Rydberg blockade on a 15-site patch of the kagome lattice, at detuning Δ = 2

15 atoms sit on a triangular grid of spacing 1 (dots are empty):
   1   2   .   .
 .   3   .   4
   5   6   7   .
 8   .   9   .
  10  11  12  13
 .  14   .  15
A radius of 1.3 blockades 21 pairs: 1–2, 1–3, 2–3, 3–5, 3–6, 4–7, 5–6, 5–8, 6–7, 6–9, 7–9, 8–10, 9–11, 9–12, 10–11, 10–14, 11–12, 11–14, 12–13, 12–15, 13–15. No such pair may be doubly excited. In units of half the Rabi frequency, H = −Σ σˣᵢ − Δk on the allowed configurations, where k counts excited atoms and Δ = 2. Bound the lowest energy E₀.

Bounds, including those on Hψ/ψ, ⟨k⟩ and the cliques' levels, are rounded outwards (lower ones down, upper ones up). Widths come from the printed bounds.

Keeping the blockade only inside the cliques {1,2,3}, {4}, {5,8}, {6,7,9}, {10,11,14}, {12,13,15} enlarges the space, which can only lower the energy. Each clique is then a superatom whose drive grows as √size, with lowest level −(2 + √(4 + 4×3))/2 = −3, −(2 + √(4 + 4×2))/2 > −2.733 and −(2 + √(4 + 4×1))/2 > −2.415, so E₀ ≥ −4×3 − 2.733 − 2.415 = −17.148.

Off-diagonal elements are ≤ 0, so E₀ ≥ min Hψ/ψ for any ψ > 0 (Barta). The N(k) configurations with k excitations leave at most F(k) atoms free to be excited. Take ψ = 1.14ᵏ. Then Hψ/ψ (last column) is lowest for an excited set that leaves the most free:
k | N | such a set | its free atoms | F | −k/1.14 − 2k − 1.14F ≥
0 | 1 | {} | {1…15} | 15 | −17.1
1 | 15 | {4} | {1,2,3,5,6,8…15} | 13 | −17.7
2 | 84 | {1,4} | {5,6,8…15} | 10 | −17.16
3 | 221 | {4,8,14} | {1,2,3,6,9,12,13,15} | 8 | −17.76
4 | 280 | {1,4,6,8} | {11…15} | 5 | −17.21
5 | 152 | {1,4,6,8,14} | {12,13,15} | 3 | −17.81
6 | 24 | {1,4,5,9,10,13} | {} | 0 | −17.27
So this ψ gives E₀ ≥ −17.81. From above, ψ = 1.5ᵏ weights the rows by N×2.25ᵏ ≈ 1, 33.8, 425, 2517, 7176, 8765, 3114. The unrounded weights give ⟨k⟩ ≥ 4.522, so E₀ ≤ −(2 + 2/1.5)⟨k⟩ ≤ −15.07.

Now let ψ be any function of k. Barta gives E₀ ≥ −17.5 if every ratio r(k) = ψ(k+1)/ψ(k) has F(k)r(k) ≤ 17.5 − 2k − k/r(k−1). Rounding each down:
  r(0) = 17.5/15 → 1.166
  r(1) = (17.5 − 2 − 1/1.166)/13 → 1.126
  r(2) = (17.5 − 4 − 2/1.126)/10 → 1.172
  r(3) = (17.5 − 6 − 3/1.172)/8 → 1.117
  r(4) = (17.5 − 8 − 4/1.117)/5 → 1.183
  r(5) = (17.5 − 10 − 5/1.183)/3 → 1.091
and finally 17.5 − 12 − 6/1.091 ≈ 0.00046 ≥ 0. This is a tridiagonal eigenproblem with squared off-diagonals (k+1)F(k) = 15, 26, 30, 32, 25, 18. Rayleigh's upper bound replaces F(k) by its mean (k+1)N(k+1)/N(k), giving 15, 2²×84/15 ≈ 22.4, 3²×221/84 ≈ 23.7, 4²×280/221 ≈ 20.3, 5²×152/280 ≈ 13.6, 6²×24/152 ≈ 5.68.

Or each excited atom brings its own factor:
atoms | neighbours | factor | true occupation ≈
4 | 4: {7} | 2.13 | 0.84
1, 2 | 1: {2,3} | 1.16 | 0.36
8 | 8: {5,10} | 1.48 | 0.63
13, 15 | 13: {12,15} | 1.11 | 0.36
14 | 14: {10,11} | 1.16 | 0.69
5 | 5: {3,6,8} | 1.08 | 0.16
7 | 7: {4,6,9} | 0.34 | 0.01
10 | 10: {8,11,14} | 1.04 | 0.05
3 | 3: {1,2,5,6} | 0.83 | 0.05
6 | 6: {3,5,7,9} | 1.23 | 0.32
9 | 9: {6,7,11,12} | 1.33 | 0.45
11 | 11: {9,10,12,14} | 0.87 | 0.07
12 | 12: {9,11,13,15} | 0.85 | 0.05
Of the 777 configurations, none is worse than the first of these three:
  none excited, all free: −3×1.16 − 0.83 − 2.13 − 1.08 − 1.23 − 0.34 − 1.48 − 1.33 − 1.04 − 0.87 − 0.85 − 2×1.11 ≥ −16.880
  {4} excited, {1,2,3,5,6,8…15} free: −2 − 1/2.13 − 3×1.16 − 0.83 − 1.08 − 1.23 − 1.48 − 1.33 − 1.04 − 0.87 − 0.85 − 2×1.11 ≥ −16.880
  {3,7,8,11,13} excited, none free: −10 − 1/0.83 − 1/0.34 − 1/1.48 − 1/0.87 − 1/1.11 ≥ −16.872
So E₀ ≥ −16.880, against −17.81 with one factor.

Barta's and Rayleigh's bounds, each optimized separately, with parameters counted after symmetry and widths relative to the 3.8961 that driving provably gains below −12:
  ψ(k), from the two tridiagonal eigenvalues (6 parameters): [−17.4981, −15.1429], 60%
  a factor per excited atom (13 parameters, 0.1 s): [−16.8702, −15.8313], 27%
  × a function of k (18 parameters, 0.1 s): [−16.5275, −15.8342], 18%
  × a factor per free atom (27 parameters, 0.2 s): [−16.0720, −15.8889], 4.7%
  × pair factors at distance 2 in the blockade graph (41 parameters, 0.2 s): [−16.0539, −15.8897], 4.2%
  eigenvector (all 777 configurations): [−15.8962, −15.8961]

Elsewhere ψ(k) gives [−3.34, −3.14] at Δ = −4, [−9.65, −8.20] at Δ = 0 and [−120.89, −120.28] at Δ = 20. For large Δ the ends approach −6Δ − 18/Δ and −6Δ − 5.68/Δ.